The transverse-field Ising model on a 10-site fragment of the body-centred cubic lattice, at Γ = 4

With Pauli matrices on 10 sites, H = C − Γ Σ Xᵢ and C = Σ J ZᵢZⱼ over 14 bonds:
J = 2 on 1–3, 2–6, 2–7, 7–9, 8–10
J = 1 on 1–2, 1–4, 5–8, 7–10
J = −1 on 1–5, 3–7, 4–7, 5–7, 6–9
Bound the lowest energy E₀.

Bounds are rounded outwards (lower ones down, upper ones up), and the values g(b) are rounded down before they are summed. Errors come from the printed bounds.

C is least, −13, in 4 configurations, such as {3,4,6,7,8} down, which frustrates 1–2, 5–7, 6–9. So −13 − 10×4 = −53 ≤ E₀ ≤ −40, the energy with every X = 1. Give each site half of its bonds' energy, of size at most ½Σ|J|. Xᵢ anticommutes with that, so E₀ ≥ −√(4² + 1²) − 6×√(4² + 1.5²) − 2×√(4² + 2.5²) − √(4² + 4²) ≥ −44.846.

No off-diagonal element is positive, so E₀ ≥ min Hψ/ψ over configurations, for any ψ > 0 (Barta). Take ψ = r^(C/2) with r = 0.8913. If flipping site i raises C by 2bᵢ, then Hψ/ψ = Σ g(bᵢ) with g(b) = −b/2 − 4×0.8913ᵇ, which is at least −5.594 at b = 8, −5.006 at 6, −4.75 at 5, −4.525 at 4, −4.333 at 3, −4.178 at 2, −4.066 at 1, −4 at 0, −3.988 at −1, −4.036 at −2, −4.15 at −3, −4.339 at −4, −4.612 at −5, −4.979 at −6, −6.044 at −8. The worst configuration at each value of C:
C | configurations | down spins of the worst | Hψ/ψ
−13 | 4 | {3,4,6,7,8} | g(6) + 5g(3) + g(2) + 3g(1) ≥ −43.047
−11 | 20 | {3…8} | g(8) + 3g(3) + g(2) + 4g(1) + g(−1) ≥ −43.023
−9 | 52 | {1,3…8} | g(8) + g(5) + g(3) + 4g(1) + g(0) + 2g(−1) ≥ −42.917
−7 | 84 | {1,3…7} | g(8) + g(5) + g(3) + 2g(1) + g(0) + 4g(−1) ≥ −42.761
−5 | 92 | {4…8} | g(6) + 2g(3) + g(2) + 3g(1) + g(−1) + 2g(−3) ≥ −42.336
−3 | 108 | {2,3,4} | 2g(5) + g(3) + 2g(1) + g(0) + g(−1) + g(−2) + 2g(−3) ≥ −42.289
−1 | 152 | {1,3,4,6,7} | g(6) + g(5) + 2g(1) + g(0) + 2g(−1) + 3g(−3) ≥ −42.314
1 | 152 | {3,4,8} | 3g(3) + 2g(1) + g(0) + 2g(−1) + g(−5) + g(−6) ≥ −42.698
3 | 108 | {1,2,6,7,8,9} | 2g(3) + 2g(1) + g(0) + 3g(−1) + g(−5) + g(−6) ≥ −42.353
5 | 92 | {3,4,5,6,8} | 5g(1) + g(0) + g(−1) + 2g(−3) + g(−8) ≥ −42.662
7 | 84 | {3,4,5,8} | 4g(1) + g(0) + 2g(−1) + g(−3) + g(−5) + g(−8) ≥ −43.046
9 | 52 | {3,4,5} | 2g(1) + g(0) + 4g(−1) + g(−3) + g(−5) + g(−8) ≥ −42.89
11 | 20 | {1,3,4,5} | g(1) + 4g(−1) + g(−2) + 3g(−3) + g(−8) ≥ −42.548
13 | 4 | {1,3,4} | 3g(−1) + g(−2) + 5g(−3) + g(−6) ≥ −41.729
So Barta's bound is E₀ ≥ −43.047.

The eigenvector certifies −41.77611 ≤ E₀ ≤ −41.77610. It has mean X ≈ 0.96, and weight ≈ 0.017 on the 4 minima of C. Optimized Barta and Rayleigh bounds, with sizes counted after symmetry, and errors from that upper end relative to the 1.7761 that it gains below −40:
  log ψ ∝ C (1 parameter): −43.040 (71%) and −41.763 (0.74%)
  a weight per bond (14 parameters): −42.823 (59%) and −41.764 (0.68%)
  + ZᵢZⱼ at distance 2 (34 parameters, 0.1 s): −41.947 (9.6%) and −41.77573 (0.021%)
  + all ZᵢZⱼ (45 parameters, 0.1 s): −41.914 (7.8%) and −41.77588 (0.012%)
  + any function of each bᵢ (56 parameters, 0.4 s): −41.794 (1.0%) and −41.77609 (<0.01%)
Minimizing ⟨H⟩ subject only to ⟨O†O⟩ ≥ 0 needs no enumeration. It gives −41.830 (3.0%; 145 moments) with O spanned by 1 and single Paulis, −41.830 (3.0%; 307 moments) with bond ZZ too and −41.77680 (0.039%; 1748 moments, 2 s) with all bond strings.

The two simple lower bounds at other fields, each retuned, with wC shared out among the sites and the rest bounded by C's minimum:
Γ | w | anticommutation ≥ | r | Barta ≥ | E₀ ≤
0.25 | 0.1 | −14.90 | 0.601 | −13.83 | −13.19
1 | 0.45 | −20.56 | 0.739 | −17.95 | −15.88
3 | 1 | −36.10 | 0.8636 | −33.92 | −32.33
10 | 1 | −102.11 | 0.952 | −101.29 | −100.72